Pairing of 20 active electrons in shells of a cubic grain: quasi-spin bounds

Above two frozen levels, the model keeps five levels at ε = 0, 2, 3, 5, 8 (in model units), with room for Ω = 3, 3, 1, 6, 3 time-reversed pairs. All 20 electrons are paired (seniority 0). With p_j pairs in level j, and S₊ = Σ S_j₊ creating a pair in any state,
H = 4 p₂ + 6 p₃ + 10 p₄ + 16 p₅ − G S₊S₋, G = 0.5.
Bound the lowest energy E in this sector.

Bounds are rounded outwards (lower ones down, upper ones up), and the terms that go into them to the safe side. Gaps come from the printed numbers, unless stated otherwise.

The levels are quasi-spins 3/2, 3/2, 1/2, 3, 3/2, with S_j₊S_j₋ = p_j(Ω_j − p_j + 1). The Fermi sea p = (3, 3, 1, 3, 0) gives E ≤ 48 − 0.5·(3·1 + 3·1 + 1·1 + 3·4) = 38.5. The total quasi-spin is ≤ 8, so its Casimir gives S₊S₋ ≤ 10·7 = 70 and E ≥ 48 − 0.5·70 = 13. The state φ that attains 70 fills each level to 5/8, and has energy (5/8)·126 − 35 ≤ 43.75.

Schur complement. The state φ draws 10 of 16 places without replacement, so its energy variance is (10·6/15)·[1452/16 − (126/16)²] ≤ 114.938. Orthogonal to φ the quasi-spin is ≤ 7, so S₊S₋ ≤ 9·6 and H ≥ 48 − 0.5·54 = 21. The lower root of (43.75 − E)(21 − E) = 114.938 gives E ≥ 16.74.

Cauchy–Schwarz. Here the hole ordering S₊S₋ = S₋S₊ + 4 does better. With weights w = 0.11, 0.16, 0.07, 0.43, 0.23 of sum 1, S₋S₊ ≤ Σ S_j₋S_j₊/w_j, so H ≥ Σ f_j(p_j) − 2 with convex f_j:
f₁ = −(0.5/0.11)(p + 1)(3 − p), increments −4.55, 4.55, 13.64
f₂ = 4 p − (0.5/0.16)(p + 1)(3 − p), increments 0.88, 7.13, 13.38
f₃ = 6 p − (0.5/0.07)(p + 1)(1 − p), increments 13.14
f₄ = 10 p − (0.5/0.43)(p + 1)(6 − p), increments 5.35, 7.67, 10.00, 12.33, 14.65, 16.98
f₅ = 16 p − (0.5/0.23)(p + 1)(3 − p), increments 13.83, 18.17, 22.52
The 10 smallest increments end at 13.38 (next: 13.64) and give p = (2, 3, 1, 4, 0), so E ≥ −13.637 + 12 + 6 + 28.372 − 6.522 − 2 ≥ 24.21.

Two-level pieces. Write H as a sum of four pieces, each with one step of the spectrum and a share of G, so that E is at least the sum of their minima. With q pairs above level k, a piece is tridiagonal in q, for two quasi-spins that Perron–Frobenius makes maximal.
k | piece | quasi-spins | q | lowest ≥
1 | 4 q − 0.005 S₊S₋ | 3/2, 13/2 | 7 to 10 | 27.739
2 | 2 q − 0.085 S₊S₋ | 3, 5 | 4 to 10 | 4.334
3 | 4 q − 0.2 S₊S₋ | 7/2, 9/2 | 3 to 9 | 4.084
4 | 6 q − 0.21 S₊S₋ | 13/2, 3/2 | 0 to 3 | −9.532
Piece 1 has diagonal (27.74, 31.74, 35.76, 39.8) and off-diagonal −0.005·(12, √180, √120). Shifted by −27.739, its pivots are 0.00100, 0.401, 8.01, 12 > 0.
Piece 2 has diagonal (5.11, 6.6, 8.43, 10.6, 13.11, 15.96, 19.15) and off-diagonal −0.085·(√180, √300, √336, √288, √180, √60). Shifted by −4.334, its pivots are 0.776, 0.590, 0.423, 0.525, 4.82, 11.4, 15 > 0.
Piece 4 has diagonal (−8.4, −4.08, 1.08, 7.08) and off-diagonal −0.21·(√120, √180, 12). Shifted by 9.532, its pivots are 1.13, 0.777, 0.397, 0.61 > 0.
Summing all four, E ≥ 26.62.

Barta. No off-diagonal element of H is positive, so E is at least the least local energy Hψ/ψ of any ψ > 0. With the amplitude Π x_j^p_j on each placement of the 10 pairs, Hψ/ψ = Σ 2ε_j p_j − G[10 + (Σ p_j/x_j)(Σ (Ω_j − p_j) x_j)]. For x = 1, 0.78, 0.758, 0.455, 0.2, the five lowest of the 98 fillings p and the highest are
(3, 3, 1, 3, 0): 48 − 0.5·(10 + 14.759·1.965) ≥ 28.49
(3, 3, 0, 1, 3): 70 − 0.5·(10 + 24.044·3.033) ≥ 28.53
(1, 0, 0, 6, 3): 108 − 0.5·(10 + 29.187·5.098) ≥ 28.60
(0, 1, 0, 6, 3): 112 − 0.5·(10 + 29.469·5.318) ≥ 28.64
(3, 2, 0, 2, 3): 76 − 0.5·(10 + 24.96·3.358) ≥ 29.09
(0, 3, 1, 6, 0): 78 − 0.5·(10 + 18.353·3.6) ≥ 39.96
So E ≥ 28.49.

The projected BCS state (S₁₊ + 0.71 S₂₊ + 0.57 S₃₊ + 0.32 S₄₊ + 0.14 S₅₊)¹⁰|0⟩/10! has a squared norm of about 0.00339, the t¹⁰ coefficient of (1 + t)³ (1 + 0.5041 t)³ (1 + 0.3249 t) (1 + 0.1024 t)⁶ (1 + 0.0196 t)³. It has ⟨p⟩ ≈ 2.79, 2.61, 0.809, 3.28, 0.502 and, from unrounded values, Σ 2ε_j⟨p_j⟩ ≤ 56.1602 and ⟨S₊S₋⟩ ≥ 50.3024, so E ≤ 56.1602 − 0.5·50.3024 ≤ 31.009. Barta's least and greatest local energies Hψ/ψ for a converged ψ > 0 (98 components, 20 ms) give 30.976 ≤ E ≤ 30.977, with ⟨p⟩ ≈ 2.80, 2.61, 0.810, 3.28, 0.494. That upper bound is a gain of 7.523 on the sea, of which this projected state misses 0.43%.

The column G = 0.5 gives the gap from each lower bound above to 30.977, as a share of that gain. The other two use their own gains, and retuned, unrounded bounds.
method | G = 0.125 | G = 0.5 | G = 2 | time
Casimir | 1646% | 239% | 36% | <1 ms
Schur | 2073% | 189% | 8.8% | <1 ms
Cauchy–Schwarz | 440% | 90% | 51% | 40 ms
two-level pieces | 406% | 58% | 2.9% | 60 ms
Barta | 172% | 33% | 1.7% | 40 ms